Density-matrix bounds for the nitrate ion (NO₃⁻) as its N–O bonds stretch, (8e, 8o)

The model geometry is planar D3h, with these bond lengths in Å: each N–O 1.24. From there N–O1, N–O2 and N–O3 are set to r = 1.1, 1.24, 1.5, 1.8, 2.1 and 2.5 Å, the pieces moving rigidly. At each point H is the Coulomb Hamiltonian of 8 electrons in the 8 natural orbitals of a ¹A₁ CASSCF/cc-pVDZ solution, with 12 inner orbitals (6 a₁, 1 a₂, 1 b₁, 4 b₂) kept full. This finite model is defined by its integrals in double precision, and its lower bounds say nothing about the continuum.

Orbitals at 1.24 Å (C2v labels; main atomic weights):
1 (a₁): σ(N–O2, N–O3); O2/O3 2p 47%, N 2s 42%
2 (b₂): σ(N–O2, N–O3); O2/O3 2p 56%, N 2p 41%
3 (a₁): σ(N–O1); O1 2p 52%, N 2p 35%
4 (b₁): π(N–O1); O1 2p 69%, N 2p 30%
5 (b₁): π*(N–O); N 2p 46%, O2/O3 2p 24%
6 (a₁): σ*(N–O1); O1 2p 36%, N 2s 26%, N 2p 19%
7 (a₁): σ*(N–O2, N–O3); O2/O3 2p 40%, N 2p 24%, N 2s 18%
8 (b₂): σ*(N–O2, N–O3); N 2p 41%, O2/O3 2p 37%

E(r) is H's lowest singlet eigenvalue, in millihartree (mEh) from −278.928 hartree. The correlation energy will mean its depth below the restricted Hartree–Fock solution of H that is reached from Φ, the closed-shell determinant of these orbitals with most weight in that state. How do the lower bounds hold up along this path, and do MP2 or coupled cluster fall below them?

Energy bounds are rounded outwards (lower ones down, upper ones up), and MP2, CCSD and CCSD(T) energies towards E. The bounds' gaps, and the percentages that follow, come from the printed numbers.

⟨H⟩ is linear in the one- and two-electron density matrices (the moments), so its minimum under conditions that every state obeys is a lower bound, here certified in interval arithmetic. The minimizing moments are called the optimum. With annihilators a, occupations n = a†a and their total N, ⟨B†B⟩ ≥ 0 for any linear combination B of monomials aa (D), a†a† (Q) or a†a (G). For aaa (T1) or a†aa (T2), the three-electron terms cancel in ⟨B†B + BB†⟩ ≥ 0. The moments are spin-invariant, and obey the sum rules ⟨X(N − 8)⟩ = ⟨XS_z⟩ = 0 for X = 1 or a†a.

Full CI gives the trial state Ψ (¹A₁), which is numerically exact, so the gaps below are the lower bounds' own slack.
r | natural occupations | weight of Φ | correlation energy | E ≤
1.1 Å | 1.99 1.99 1.99 1.98 0.02 0.01 0.01 0.01 | 0.97 | 90.1 | 5.264
1.24 Å | 1.98 1.98 1.97 1.96 0.04 0.03 0.02 0.02 | 0.95 | 125 | −125.781
1.5 Å | 1.96 1.94 1.92 1.86 0.14 0.08 0.05 0.05 | 0.85 | 208 | −4.49
1.8 Å | 1.96 1.89 1.81 1.58 0.42 0.19 0.08 0.07 | 0.67 | 267 | 169.83
2.1 Å | 1.97 1.85 1.60 1.27 0.73 0.40 0.13 0.06 | 0.45 | 271 | 276.61
2.5 Å | 1.98 1.70 1.30 1.08 0.92 0.69 0.29 0.03 | 0.25 | 293 | 349.58

Lower bounds, with each gap as a share of the correlation energy:
r | DQ | DQG | DQG+T1 | DQG+T1+T2
1.1 Å | −461 (517%) | −4.03 (10%) | 2.94 (2.6%) | 5.092 (0.19%)
1.24 Å | −685 (447%) | −141.16 (12%) | −129.71 (3.1%) | −126.270 (0.39%)
1.5 Å | −1274 (610%) | −39.7 (17%) | −17.65 (6.3%) | −7.06 (1.2%)
1.8 Å | −1807 (740%) | 122.2 (18%) | 146.4 (8.8%) | 163.41 (2.4%)
2.1 Å | −1901 (804%) | 236.4 (15%) | 253.4 (8.6%) | 269.68 (2.6%)
2.5 Å | −1813 (738%) | 323.4 (8.9%) | 334.74 (5.1%) | 345.89 (1.3%)
mean seconds | 0.05 | 0.09 | 0.2 | 1.4

Next is the DQG optimum, uncertified. An eigenvalue is the least value of a condition's mean square over B with coefficients of norm 1 (– if above −10⁻⁵).
r | DQG gap | largest difference from Ψ's occupations | T1 eigenvalue | T2 eigenvalue | gap closed by T1
1.1 Å | 9.294 | 0.0028 | −0.0043 | −0.0068 | 75%
1.24 Å | 15.379 | 0.0063 | −0.0072 | −0.012 | 74%
1.5 Å | 35.21 | 0.023 | −0.022 | −0.030 | 63%
1.8 Å | 47.63 | 0.035 | −0.035 | −0.047 | 51%
2.1 Å | 40.21 | 0.040 | −0.044 | −0.071 | 42%
2.5 Å | 26.18 | 0.078 | −0.057 | −0.094 | 43%

At 1.24 Å, Ψ has the leading weights |22220000⟩ 0.948, |22111100⟩ 0.012, |22202000⟩ 0.011 (digits are occupations of that point's natural orbitals, in order). The DQG optimum violates T1, for example on orbitals 2 [σ(N–O2, N–O3)], 3 [σ(N–O1)], 6 [σ*(N–O1)] and 7, 8 [σ*(N–O2, N–O3)]. Take B₁ = a₇↑a₆↑a₂↑ and B₂ = a₈↑a₆↑a₃↑ (braces are anticommutators).
rounded mean of | Ψ | DQG
{B₁†, B₁} = n₂↑n₆↑n₇↑ + (1−n₂↑)(1−n₆↑)(1−n₇↑) = 1 − n₂↑ − n₆↑ − n₇↑ + n₂↑n₆↑ + n₂↑n₇↑ + n₆↑n₇↑ | 0.0070 | 0.0064
{B₂†, B₂} = n₃↑n₆↑n₈↑ + (1−n₃↑)(1−n₆↑)(1−n₈↑) | 0.0025 | 0.0001
{B₁†, B₂} = [n₆↑ + (1−n₆↑)]a†₂↑a†₇↑a₈↑a₃↑ = a†₂↑a†₇↑a₈↑a₃↑ | 0.0035 | 0.0046
In the last column the cross term's size exceeds the Cauchy–Schwarz limit √(0.0064×0.0001) = 0.0008. For B = B₁ − 2B₂, ⟨B†B + BB†⟩ = 0.0064 + 4×0.0001 − 4×0.0046 = −0.0116, against 0.0030 in Ψ. Alone, this 2×2 block gives E ≥ −140.82, closing 2.2% of the gap.

That optimum also violates T2, for example on orbitals 3 [σ(N–O1)], 4 [π(N–O1)], 5 [π*(N–O)] and 6 [σ*(N–O1)]. Take B₁ = a†₅↓a₆↓a₄↑ and B₂ = a†₅↓a₅↑a₃↓.
rounded mean of | Ψ | DQG
{B₁†, B₁} = n₄↑(1−n₅↓)n₆↓ + (1−n₄↑)n₅↓(1−n₆↓) = n₅↓ − n₄↑n₅↓ + n₄↑n₆↓ − n₅↓n₆↓ | 0.0201 | 0.0194
{B₂†, B₂} = n₃↓n₅↑(1−n₅↓) + (1−n₃↓)(1−n₅↑)n₅↓ | 0.0060 | 0.0032
{B₁†, B₂} = [(1−n₅↓) + n₅↓]a†₄↑a†₆↓a₅↑a₃↓ = a†₄↑a†₆↓a₅↑a₃↓ | −0.0086 | −0.0104
In the last column the cross term's size exceeds the Cauchy–Schwarz limit √(0.0194×0.0032) = 0.0079. For B = B₁ + 2B₂, ⟨B†B + BB†⟩ = 0.0194 + 4×0.0032 − 4×0.0104 = −0.0094, against 0.0097 in Ψ. Alone, this 2×2 block gives E ≥ −141.03, closing 0.8% of the gap.

At 1.8 Å, where the DQG gap is largest in mEh, Ψ has the leading weights |22220000⟩ 0.667, |22202000⟩ 0.141, |22111100⟩ 0.042. The DQG optimum violates T2, for example on orbitals 3 [σ(N–O1)], 4 [π(N–O1)], 5 [π*(N–O1)] and 6 [σ*(N–O1)]. Take B₁ = a†₆↓a₅↓a₅↑ and B₂ = a†₃↓a₅↓a₄↑.
rounded mean of | Ψ | DQG
{B₁†, B₁} = n₅↑n₅↓(1−n₆↓) + (1−n₅↑)(1−n₅↓)n₆↓ = n₆↓ + n₅↑n₅↓ − n₅↑n₆↓ − n₅↓n₆↓ | 0.197 | 0.192
{B₂†, B₂} = (1−n₃↓)n₄↑n₅↓ + n₃↓(1−n₄↑)(1−n₅↓) | 0.006 | −0.001
{B₁†, B₂} = [n₅↓ + (1−n₅↓)]a†₃↓a†₅↑a₆↓a₄↑ = a†₃↓a†₅↑a₆↓a₄↑ | −0.014 | −0.046
The last column's −0.001 for B₂ is already impossible, and the cross term makes it worse. For B = B₁ + 3B₂, ⟨B†B + BB†⟩ = 0.192 − 9×0.001 − 6×0.046 = −0.093, against 0.167 in Ψ. Alone, this 2×2 block gives E ≥ 122.6, closing 0.8% of the gap.

That optimum also violates T1, for example on orbitals 3 [σ(N–O1)], 4 [π(N–O1)], 5 [π*(N–O1)] and 6 [σ*(N–O1)]. Take B₁ = a₅↓a₅↑a₃↑ and B₂ = a₆↑a₅↑a₄↓.
rounded mean of | Ψ | DQG
{B₁†, B₁} = n₃↑n₅↑n₅↓ + (1−n₃↑)(1−n₅↑)(1−n₅↓) = 1 − n₃↑ − n₅↑ − n₅↓ + n₃↑n₅↑ + n₃↑n₅↓ + n₅↑n₅↓ | 0.197 | 0.202
{B₂†, B₂} = n₄↓n₅↑n₆↑ + (1−n₄↓)(1−n₅↑)(1−n₆↑) | 0.005 | 0.001
{B₁†, B₂} = [n₅↑ + (1−n₅↑)]a†₃↑a†₅↓a₆↑a₄↓ = a†₃↑a†₅↓a₆↑a₄↓ | −0.014 | −0.046
In the last column the cross term's size exceeds the Cauchy–Schwarz limit √(0.202×0.001) = 0.014. For B = B₁ + 3B₂, ⟨B†B + BB†⟩ = 0.202 + 9×0.001 − 6×0.046 = −0.065, against 0.158 in Ψ. Alone, this 2×2 block gives E ≥ 122.4, closing 0.4% of the gap.

At 2.5 Å, Ψ has the leading weights |22220000⟩ 0.250, |22202000⟩ 0.196, |22111100⟩ 0.157. The DQG optimum violates T1, for example on orbitals 3 [σ(N–O1)], 4 [π(N–O1)], 5 [π*(N–O1)] and 6 [σ*(N–O1)]. Take B₁ = a₅↑a₃↓a₃↑ and B₂ = a₆↑a₄↓a₃↑.
rounded mean of | Ψ | DQG
{B₁†, B₁} = n₃↑n₃↓n₅↑ + (1−n₃↑)(1−n₃↓)(1−n₅↑) = 1 − n₃↑ − n₃↓ − n₅↑ + n₃↑n₃↓ + n₃↑n₅↑ + n₃↓n₅↑ | 0.366 | 0.461
{B₂†, B₂} = n₃↑n₄↓n₆↑ + (1−n₃↑)(1−n₄↓)(1−n₆↑) | 0.134 | 0.029
{B₁†, B₂} = [n₃↑ + (1−n₃↑)]a†₃↓a†₅↑a₆↑a₄↓ = a†₃↓a†₅↑a₆↑a₄↓ | −0.213 | −0.171
In the last column the cross term's size exceeds the Cauchy–Schwarz limit √(0.461×0.029) = 0.116. For B = B₁ + 2B₂, ⟨B†B + BB†⟩ = 0.461 + 4×0.029 − 4×0.171 = −0.107, against 0.050 in Ψ. Alone, this 2×2 block gives E ≥ 323.8, closing 1.5% of the gap.

MP2, CCSD (iterated from the CISD amplitudes) and CCSD(T) are floating-point values for the same H, on the restricted Hartree–Fock solution that Φ relaxes to. A value below a lower bound is marked with the first rung that shows it. A – means that the method was not run, the reference being too poor, or did not converge. Unmarked values lie above E.
r | HOMO–LUMO gap (hartree) | MP2 | CCSD | CCSD(T)
1.1 Å | 1.26 | 15.8 | 5.68 | 5.416
1.24 Å | 0.92 | −106.7 | −124.46 | −125.29
1.5 Å | 0.60 | 38.3 | 3.7 | −2.62
1.8 Å | 0.52 | 315.6 | 194.1 | 132.5 < DQG+T1
2.1 Å | 0.50 | 458.0 | 297.0 | 135.4 < DQG
2.5 Å | 0.41 | 568.2 | – | –
CCSD(T) is below this H's exact energy at 1.8 Å and 2.1 Å, at 2.1 Å by at least 269.68 − 135.4 = 134.28 mEh (50% of the correlation energy).

One point's lower bound and another's upper bound enclose E(2.5 Å) − E(1.24 Å), which the trial energies put at 475.361.
conditions | at least | at most | width over that
DQG | 323.4 − (−125.781) = 449.181 | 349.58 − (−141.16) = 490.74 | 8.7%
DQG+T1 | 334.74 − (−125.781) = 460.521 | 349.58 − (−129.71) = 479.29 | 3.9%
DQG+T1+T2 | 345.89 − (−125.781) = 471.671 | 349.58 − (−126.270) = 475.85 | 0.88%
DQG proves that 1.24 Å is the lowest of these points in this orbital space, whereas DQ cannot rule out 1.1 Å, 1.5 Å, 1.8 Å, 2.1 Å or 2.5 Å.